Casimir bounds for spins 1/2 on a hexagonal bipyramid

All 8 sites have spin s = 1/2. H = Σ J Sᵢ·Sⱼ over 18 bonds:
J = 4 on 1–7, 1–8, 2–7, 2–8, 3–7, 3–8, 4–7, 4–8, 5–7, 5–8, 6–7, 6–8
J = −1 on 1–2, 1–6, 2–3, 3–4, 4–5, 5–6
Bound E₀, the lowest of its 256 energies, by splitting H into solvable pieces.

Bounds are rounded outwards (lower ones down, upper ones up). Gaps come from the printed bounds.

If H is a sum of pieces, E₀ is at least the sum of their lowest eigenvalues. S(A) sums the spins on the sites A, so S(A)² = Σ s(s+1) + 2Σ Sᵢ·Sⱼ. Two such spins of sizes a and b, coupled to c (written a ⊗ b → c), have S(A)·S(B) = [c(c+1) − a(a+1) − b(b+1)]/2. Images are under the 24 symmetries generated by (2 6)(3 5), (7 8) and (1 2 3 4 5 6).

Minimizing each bond, E₀ ≥ −6×(1/2)×(1/2) − 12×4×(1/2)×(1/2 + 1) = −37.5. That would need S₇·S(1…6) = −6×0.75 = −4.5, below its minimum −2.

A star is a site with some of its neighbours. A linear program shares the couplings among stars:
  4 S₇·S(1…6) ≥ −4×(1/2)×(3 + 1) = −8; likewise S₈·S(1…6)
  −S₁·S₂ ≥ −(1/2)×(1/2) = −0.25; likewise S₁·S₆, S₂·S₃, S₃·S₄, S₄·S₅ and S₅·S₆
So E₀ ≥ −2×8 − 6×0.25 = −17.5.

Any state's mean energy bounds E₀ from above. A collinear state with 7, 8 down satisfies every bond and gives −12×1 − 6×0.25 = −13.5. In a coupled state Sᵢ acts as gᵢS(A) (projection theorem), with g = 1 at first. Joining A to B adds the energy K times the product S(A)·S(B), where K = Σ J gᵢgⱼ over the bonds between them:
  Align S(1…6) to 3: g = 1/6, inner bonds −6×1×0.25 = −1.5.
  Align S(7,8) to 1: g = 1/2.
  S(1…6) with S(7,8), 3 ⊗ 1 → 2: product (6 − 12 − 2)/2 = −4, K = 12×4×(1/6)×(1/2) = 4, energy −16.
So E₀ ≤ −1.5 − 16 = −17.5, with S = 2.

method | certified E₀ | relative gap to −17.500
18 bonds | ≥ −37.500 | 114%
+ 180 stars | ≥ −17.500 | 0
SDP, ⟨O†O⟩ ≥ 0 for O linear in the spins (5 moments, <0.1 s) | ≥ −40.501 | 131%
SDP, O quadratic (25 moments, <0.1 s) | ≥ −17.50001 | <0.001%
collinear | ≤ −13.500 | 23%
coupled | ≤ −17.500 | 0

The bounds meet: E₀ = −17.5 exactly, and the coupled state minimizes every piece of the last split at once.